From density inequalities to an energy bound: Bi⁷⁺

The bismuth ion Bi⁷⁺ has 76 electrons and a fixed nucleus, with H = Σᵢ(−½∇ᵢ² − 83/rᵢ) + W (continuum, nonrelativistic, atomic units), where W sums 1/rᵢⱼ over 2850 pairs. A state with density ρ has kinetic energy T ≥ K∫ρ^(5/3) with K = 2.235 (Lieb–Thirring, with Frank, Hundertmark, Jex and Nam's constant), and ⟨W⟩ ≥ D(ρ) − C∫ρ^(4/3) with C = 1.68 (Lieb–Oxford), where D is the Hartree energy. Use them to bound Bi⁷⁺'s lowest energy E.

Bounds are rounded outwards (lower ones down, upper ones up). Gaps and percentages come from the printed numbers.

The Hartree–Fock determinant [Xe] 4f¹⁴ 5d⁸ ³F gives E ≤ −20083. It has T = 20083 against K∫ρ^(5/3) = 14921, and a repulsion 363 below its Hartree energy against the allowance C∫ρ^(4/3) = 795 (ρ spherically averaged). So Lieb–Thirring gives away 5162, or 26% of T, and Lieb–Oxford 432.

Without W, Lieb–Thirring gives E ≥ −1.471 × 83² × 76^(1/3) ≥ −42925, where the exact shells give −83²(2/2 + 8/8 + 18/18 + 32/32 + 16/50) ≥ −29761. To keep W, use D(ρ) ≥ ∫Vρ − D(σ), which drops D(ρ − σ) ≥ 0. Here σ is a sum of Gaussians of charges q and radii a, with the potential V = Σq erf(r/a)/r. Then E ≥ 76μ − D(σ) + ∫min[Kρ^(5/3) − Cρ^(4/3) − (83/r − V + μ)ρ], minimized over ρ at each point. With (q, a) = (1.8, 0.0099), (9.7, 0.047), (27.8, 0.15), (36, 0.47) and μ = −6, E ≥ −30710. That is still 949 below the bare shells.

Instead, apply Lieb–Thirring only to a share ε of T, just to tame the concave term, and keep the rest exact. As f(ρ) = εKρ^(5/3) − Cρ^(4/3) ≥ −C²ρ/(4εK), that costs about εT + 76C²/(4εK) = 20083ε + 24.0/ε, which suggests ε ≈ 0.035. The full bound is best at ε = 0.034, which leaves 76 electrons in h = −0.483∇² − 83/r + V − C²/(0.136K), a shift of about 9.29. Then (q, a) = (1.2, 0.01), (5, 0.04), (15.4, 0.11), (33.6, 0.32), (20.7, 0.84) gives D(σ) ≤ 7798.53 (the unrounded sum of self-energies near 57.4, 249, 860, 1407, 204 and cross terms near 164, 189, 142, 33.4, 742, 588, 139, 1725, 425, 873) and, per electron, the lower bounds 1s² −3065.25, 2s² −523.90, 2p⁶ −504.28, 3s² −133.71, 3p⁶ −124.50, 3d¹⁰ −107.33, 4s² −38.70, 4p⁶ −34.72, 4d¹⁰ −27.41, 4f¹⁴ −17.61, 5s² −16.48, 5p⁶ −15.14, 5d⁸ −12.96, so E ≥ −13325.54 − 7798.53 ≥ −21125.

A better line under f is a tangent to its convex envelope g, taken at the local value of σ: f(ρ) ≥ g(σ) + g′(σ)(ρ − σ). For ε = 0.05, g = f above ρ = (C/(2εK))³ = 425, where the determinant has about 20 electrons. Now h = −0.475∇² − 83/r + V + g′(σ), with (q, a) = (0.15, 0.0053), (1.2, 0.012), (5.2, 0.043), (14.5, 0.11), (33.7, 0.31), (21.2, 0.83). The tables give its terms at a few radii (adding V's parts as rounded), and then its filled levels beside the unscreened ones.

r | σ | V | g′(σ)
0.01 | 80700 | 15 + 91 + 134 + 148 + 123 + 29 = 540 | 251
0.03 | 9480 | 5 + 40 + 117 + 145 + 122 + 29 = 458 | 36.0
0.1 | 1100 | 1 + 12 + 52 + 116 + 119 + 29 = 329 | −3.28
0.3 | 86.6 | 0.5 + 4.0 + 17.3 + 48.3 + 93.1 + 27.6 = 190.8 | −6.31
1 | 1.57 | 0.1 + 1.2 + 5.2 + 14.5 + 33.7 + 19.3 = 74.0 | −6.31
3 | under 0.001 | 0.05 + 0.40 + 1.73 + 4.83 + 11.23 + 7.07 = 25.31 | −6.31

subshell | electrons | −83²/(1.9n²) | determinant's orbital energy | level ≥
1s | 2 | −3626 | −3004 | −2941.63
2s | 2 | −906 | −516 | −508.47
2p | 6 | −906 | −497 | −491.86
3s | 2 | −403 | −129 | −129.24
3p | 6 | −403 | −120 | −121.11
3d | 10 | −403 | −103 | −105.48
4s | 2 | −227 | −33.0 | −35.48
4p | 6 | −227 | −28.9 | −31.77
4d | 10 | −227 | −21.3 | −24.74
4f | 14 | −227 | −10.9 | −15.09
5s | 2 | −145 | −8.79 | −13.49
5p | 6 | −145 | −7.25 | −12.20
5d | 8 | −145 | −4.72 | −10.05

With D(σ) ≤ 7840.42 (the unrounded sum of self-energies near 1.69, 47.9, 251, 763, 1462, 216 and cross terms near 15.5, 20.3, 22.3, 18.4, 4.32, 158, 177, 147, 34.6, 720, 632, 150, 1676, 414, 910) and ∫[σg′(σ) − g(σ)] ≤ 289.34, E ≥ −12792.12 − 7840.42 − 289.34 ≥ −20922. Other shares, with σ refitted, give:

ε | constant shift: E ≥ | tangent: E ≥ | gain
0.01 | −22323 | −22320 | 3
0.03 | −21134 | −21022 | 112
0.1 | −22156 | −21097 | 1059
0.2 | −24775 | −21655 | 3120

Evaluating each step in the determinant splits the gap (uncertified):

step | constant, ε = 0.034 | tangent, ε = 0.05
Lieb–Oxford | 432 | 432
Lieb–Thirring on εT | 176 | 258
replacing f by a line | 418 | 138
D(ρ − σ) | 1 | 1
the rest (orbital relaxation, mesh and rounding) | 15 | 10

The pointwise, constant and tangent bounds miss the determinant by 53%, 5.2% and 4.2% of its energy. In the last, Lieb–Oxford causes 51% of the gap. The bound −20922 closes 91% of the bare shells' gap. Onsager's smearing, which needs no share of T, gives the best bound, E ≥ −20434. The pointwise, constant and tangent bounds took 0.4, 0.9 and 6 seconds, but the constant one started from the σ of Onsager's bound, which took 4.